Bazley's bounds for two particles in a three-dimensional trap, with Rydberg-dressed repulsion

Two particles in ℝ³ have H = ½(p₁² + p₂² + r₁² + r₂²) + V in oscillator units, with V = 500/(64 + r⁶) at distance r. E is the lowest level with relative angular momentum 4 (as for bosons) and an unexcited centre of mass.

Bounds are rounded outwards (lower ones down, upper ones up). Gaps come from the printed numbers.

Write the state as f(r) times the free r⁴ exp(−r²/4). On f, H = 7 + K + V, and means ⟨…⟩ have the weight r¹⁰ exp(−r²/2). Here Krᵏ = k rᵏ − k(k + 9) rᵏ⁻², so Kr² = −22 + 2r². ⟨Krᵏ⟩ = 0 gives ⟨r²⟩ = 11, ⟨r⁴⟩ = 143, ⟨r⁶⟩ = 2145, ⟨r⁸⟩ = 36465 and ⟨r¹⁰⟩ = 692835.

K has eigenfunctions f₀ = 1 and f₁ = 1 − (1/11)r², at 0 and 2, and ⟨f₁²⟩ = ⟨1 − (2/11)r² + (1/121)r⁴⟩ = 1 − 2 + 13/11 = 2/11. If P projects on the first n, Schwarz's inequality gives Bazley's V ≥ P(PV⁻¹P)⁻¹P. K plus this smaller operator is an n × n matrix with all other levels untouched, so its levels are lower bounds. V⁻¹ = (64 + r⁶)/500 needs
⟨f₀|64 + r⁶|f₀⟩ = ⟨64 + r⁶⟩ = 64 + 2145 = 2209
⟨f₀|64 + r⁶|f₁⟩ = ⟨64 − (64/11)r² + r⁶ − (1/11)r⁸⟩ = 64 − 64 + 2145 − 3315 = −1170
⟨f₁|64 + r⁶|f₁⟩ = ⟨64 − (128/11)r² + (64/121)r⁴ + r⁶ − (2/11)r⁸ + (1/121)r¹⁰⟩ = 13778/11.
Normalized, V⁻¹ ≈ [[4.418, −5.488], [−5.488, 13.78]], which is inverted before rounding.
n = 1 gives the level 500/2209 ≈ 0.226 < 2, so E − 7 ≥ 0.226.
For n = 2, inverting and adding K gives [[0.4480, 0.1784], [0.1784, 2.1436]], with lowest eigenvalue 1.2958 − √(0.8478² + 0.1784²) ≈ 0.429 < 4, so E − 7 ≥ 0.429.

Rayleigh–Ritz in the same functions gives upper bounds. Here are the bounds on E − 7, with gaps relative to V's shift of this level, about 0.579.
n | lower | upper | gap
1 | 0.226 | 0.834 | 105%
2 | 0.429 | 0.598 | 29%
4 | 0.566 | 0.580 | 2.4%
8 | 0.5783 | 0.5795 | 0.21%
16 | 0.579392 | 0.579410 | 0.0031%
32 | 0.57940788 | 0.57940810 | 3.8×10⁻⁵%
Inner projections and Rayleigh–Ritz on 24 powers of r, odd ones included (0.29 s), give 0.579408069 ≤ E − 7 ≤ 0.579408091. Altogether 7.579408069 ≤ E ≤ 7.579408091.